Ten spins with all-to-all anisotropic exchange: bounds from sums of squares

Ten spins ½ in a fully symmetric state have antiferromagnetic couplings along x and ferromagnetic ones along y, in a field (0, 0, 5). On the 11 states of S = 5, with [S_x, S_y] = iS_z,
H = S_x² − S_y² − 5 S_z.
Bound the lowest eigenvalue E.

Bounds are rounded outwards (lower ones down, upper ones up). Gaps and percentages come from the printed numbers, unless stated otherwise.

A coherent state along the unit vector n has ⟨S_x²⟩ = 22.5 n_x² + 2.5, so ⟨H⟩ = 22.5 n_x² − 22.5 n_y² − 25 n_z. At n = (0, √0.6864, 0.56), E ≤ −29.44. At the unrounded minimum the curvatures of ⟨H⟩/S are 6.222 and 18.00, so harmonic fluctuations would lower its −29.444 by (√18.00 − √6.222)²/4, to −30.208 (uncertified). With m the projection on the unrounded best n, the states m = 4 and 3 lie 12.1 and 22.1 above m = 5, and |⟨5|H|3⟩| ≈ 4.39. Mixing m ≥ 3 gives E ≤ −30.293, m ≥ 1 gives E ≤ −30.461 and m ≥ −3 gives E ≤ −30.685.

Berezin–Lieb. H is an integral over coherent-state projectors, which resolve the identity, of a function found by S_x → 6 n_x and S_x² → 6·6.5 n_x² − 3. So E is at least that function's minimum on the sphere. The function is 39 n_x² − 39 n_y² − 30 n_z. Adding 39 (n² − 1) and completing squares, E ≥ −39 − 15²/39 ≥ −44.77.

Real squares. Adding 1 times the Casimir S_x² + S_y² + S_z² = 30 gives H + 30 = 2 S_x² + S_z² − 5 S_z. Completing each square, E ≥ −30 − 2.5² ≥ −36.25. Equality would need the sharp values S_x = 0 and S_z = 2.5, against ΔS_x ΔS_y ≥ |⟨S_z⟩|/2 = 1.25.

Complex squares are positive too, and bring in the commutators:
A = 2.005 S_x + 0.1 iS_y, A†A = 4.020025 S_x² + 0.01 S_y² − 0.2005 S_z,
B = 1.005 S_z − 2.45, B†B = 1.010025 S_z² − 4.9245 S_z + 6.0025.
With 1.005 times the Casimir,
H + 30.15 = 2.005 S_x² + 0.005 S_y² + 1.005 S_z² − 5 S_z = A†A/2.005 + B†B/1.005 + r S_y² − 2.45²/1.005,
where r = 0.005 − 0.1²/2.005 ≈ 1.2×10⁻⁵ > 0. So E ≥ −30.15 − 2.45²/1.005 ≥ −36.13.

Diagonalization gives E ≤ −31.11740, which is about 1.67 below the best coherent state's −29.444. Gaps are shares of that 1.67. The ground state's unrounded moments give ⟨A†A/2.005⟩ ≈ 1.2, ⟨B†B/1.005⟩ ≈ 3.8 and ⟨r S_y²⟩ ≈ 0.00019. The harmonic estimate is too high by 54%. The best sums of squares of polynomials of degree d in the spin give these bounds, beside the (uncertified) moments of their dual solutions. Each row has its own certificate, which isn't printed, so d = 1 can beat the rounded squares above.
d | operators | E ≥ | gap | ⟨S_x²⟩ | ⟨S_y²⟩ | ⟨S_z²⟩ | ⟨S_z⟩ | time
1 | 4 | −36.12230 | 300% | 0.06 | 24.00 | 5.94 | 2.44 | 20 ms
2 | 9 | −31.19226 | 4.5% | 0.72 | 15.29 | 13.99 | 3.32 | 60 ms
3 | 16 | −31.11815 | 0.045% | 0.72 | 14.94 | 14.35 | 3.38 | 0.1 s
4 | 25 | −31.11741 | 0.00060% | 0.71 | 14.93 | 14.35 | 3.38 | 0.4 s
exact | – | −31.11741 | – | 0.71 | 14.93 | 14.35 | 3.38 | –

For other spins, with the linear terms multiplied by S/5, the energy, that scale and each method's gap are below. The row S = 5 uses the figures above, and the others unrounded ones.
S | E ≤ | scale | Berezin–Lieb | real squares | d = 1 | d = 2
5/2 | −8.11 | 1.17 | 622% | 188% | 180% | 0.29%
5 | −31.11 | 1.67 | 818% | 307% | 300% | 4.5%
10 | −123.24 | 1.93 | 1411% | 610% | 603% | 23%
20 | −495.80 | 3.24 | 1648% | 747% | 742% | 16%